⁵⁸Zn in the f7/2–p3/2–f5/2–p1/2 shell model with a surface delta force, spin 2

⁵⁸Zn is modelled as ten protons outside an inert ⁴⁸Ca core, in the finite basis of the orbits 0f7/2, 1p3/2, 0f5/2 and 1p1/2 at ε = 0, 3.5, 4.7 and 6 MeV. They interact only through the surface delta force −4πA δ(Ω₁₂), with all radial integrals set to 1 and A = 0.3 MeV. Bound E, the lowest of the 1,935 levels with spin I = 2.

Bounds are rounded outwards (lower ones down, upper ones up). Gaps come from the printed numbers.

Some diagonal elements of the interaction V, in MeV:
f7/2–f7/2, J = 0, 2, 4, 6: −1.20, −0.29, −0.14, −0.07
f7/2–p3/2, J = 2…5: −0.62, 0, −0.19, 0
f7/2–f5/2, J = 1…6: 0, −0.07, 0, −0.16, 0, −0.42
p3/2–p3/2, J = 0, 2: −0.60, −0.12
p3/2–f5/2, J = 1…4: 0, −0.10, 0, −0.34
f5/2–f5/2, J = 0, 2, 4: −0.90, −0.21, −0.09
Between J = 0 pairs in f7/2, p3/2, f5/2, p1/2, V ≈ [−1.20, −0.85, −1.04, −0.60; −0.85, −0.60, −0.73, −0.42; −1.04, −0.73, −0.90, −0.52; −0.60, −0.42, −0.52, −0.30].

Average over all determinants of (f7/2)⁸ (p3/2)². Pair counts times means of the unrounded V are 28·(−0.1714) for f7/2–f7/2, 16·(−0.1500) for f7/2–p3/2 and 1·(−0.2000) for p3/2–p3/2. With Σε = 7, this centroid, taken without regard to spin, is −0.40.

H is the sum over 45 pairs of V + (ε₁ + ε₂)/9, whose lowest eigenvalues are at least −2.487 (J = 0), −1.411 (J = 2), −0.656 (J = 4) and −0.176 (J = 6). So E ≥ 45·(−2.487) ≥ −111.92. By Yang's bound one pair state holds at most 10·12/(2·20) = 3 pairs, so filling the multiplets gives E ≥ 3·(−2.487) + 15·(−1.411) + 27·(−0.656) ≥ −46.34.

Minimizing ⟨H⟩ over two-body density matrices that obey necessary conditions gives a lower bound. Coupled to good angular momentum, the matrix has 94 entries, with ⟨I²⟩ = 6 (which fixes the spin only on average). D, Q and G require ⟨O†O⟩ ≥ 0 for O = aa, a†a† and a†a, and T1 and T2 require ⟨O†O + OO†⟩ ≥ 0 for a†a†a† and a†a†a, in blocks labelled by the rank of O. Where a row's optimum clearly violates a block not yet imposed, one is named.
conditions | blocks, largest size | E ≥ | gap | violated eigenvalue | time
D | 7, 8 | −58.32 | 1913% | G(1): −4.4 | 20 ms
DQ | 14, 8 | −57.19 | 1875% | G(1): −4.0 | 30 ms
DG | 15, 13 | −1.95 | 34% | Q(0): −0.12 | 50 ms
DQG | 22, 13 | −1.73 | 26% | T2(3/2): −0.021 | 60 ms
+T1 | 31, 28 | −1.59 | 22% | T2(3/2): −0.011 | 0.2 s
+T2 | 41, 89 | −1.46 | 17% | – | 2 s
From above, diagonalization (15,585 states, 1 s) gives −0.94. So −1.46 ≤ E ≤ −0.94 MeV, with the lower bound from the +T2 row, whose own certificate isn't printed. Gaps to that upper bound are shares of 3.00 MeV, the depth of V's lowest eigenvalue.

In the trial state, the DQG certificate's squares make up its gap of 0.79 MeV (G 85%, Q 12%, D 3%). Of its 8 G blocks, these matter most. Listed, from unrounded values, are the lowest eigenvalue at the DQ optimum, the MeV lost if the block is dropped, its squares' value in the trial state, and the main transitions in its leading square.
block | eigenvalue | loss | value | transitions
(1) | −4.00 | 1.5 | 0.18 | 50% f5/2→f7/2, 20% f7/2→f7/2, 12% p1/2→p3/2
(3) | −4.00 | 0.91 | 0.26 | 50% f7/2→f7/2, 36% p3/2→f7/2, 7% p1/2→f7/2
(2) | −4.00 | 0.31 | 0.14 | 44% p3/2→f7/2, 29% f5/2→f7/2, 12% p1/2→p3/2
(4) | −2.37 | 0.13 | 0.06 | 45% f5/2→f7/2, 37% p1/2→f7/2, 8% p3/2→f7/2
(5) | −2.37 | 0.0079 | 0.02 | 81% f7/2→f7/2, 19% p3/2→f7/2

The orbits' occupations (uncertified), and the number of pairs in the fullest J = 0 state:
optimum | f7/2 | p3/2 | f5/2 | p1/2 | pairs
DQ | 4.00 | 2.00 | 3.00 | 1.00 | 26.29
DQG | 7.78 | 1.80 | 0.37 | 0.05 | 1.18
+T1 | 7.76 | 1.82 | 0.37 | 0.05 | 1.25
+T2 | 7.80 | 1.78 | 0.39 | 0.04 | 1.18
diagonalization | 7.89 | 1.96 | 0.12 | 0.04 | 1.01

With ⟨H⟩ ≤ −0.94 added, the last rung proves that the lowest state has, on average, 7.38 to 7.99 nucleons in f7/2, 0.97 to 2.26 in p3/2, 0.02 to 1.18 in f5/2 and 0.00 to 0.35 in p1/2.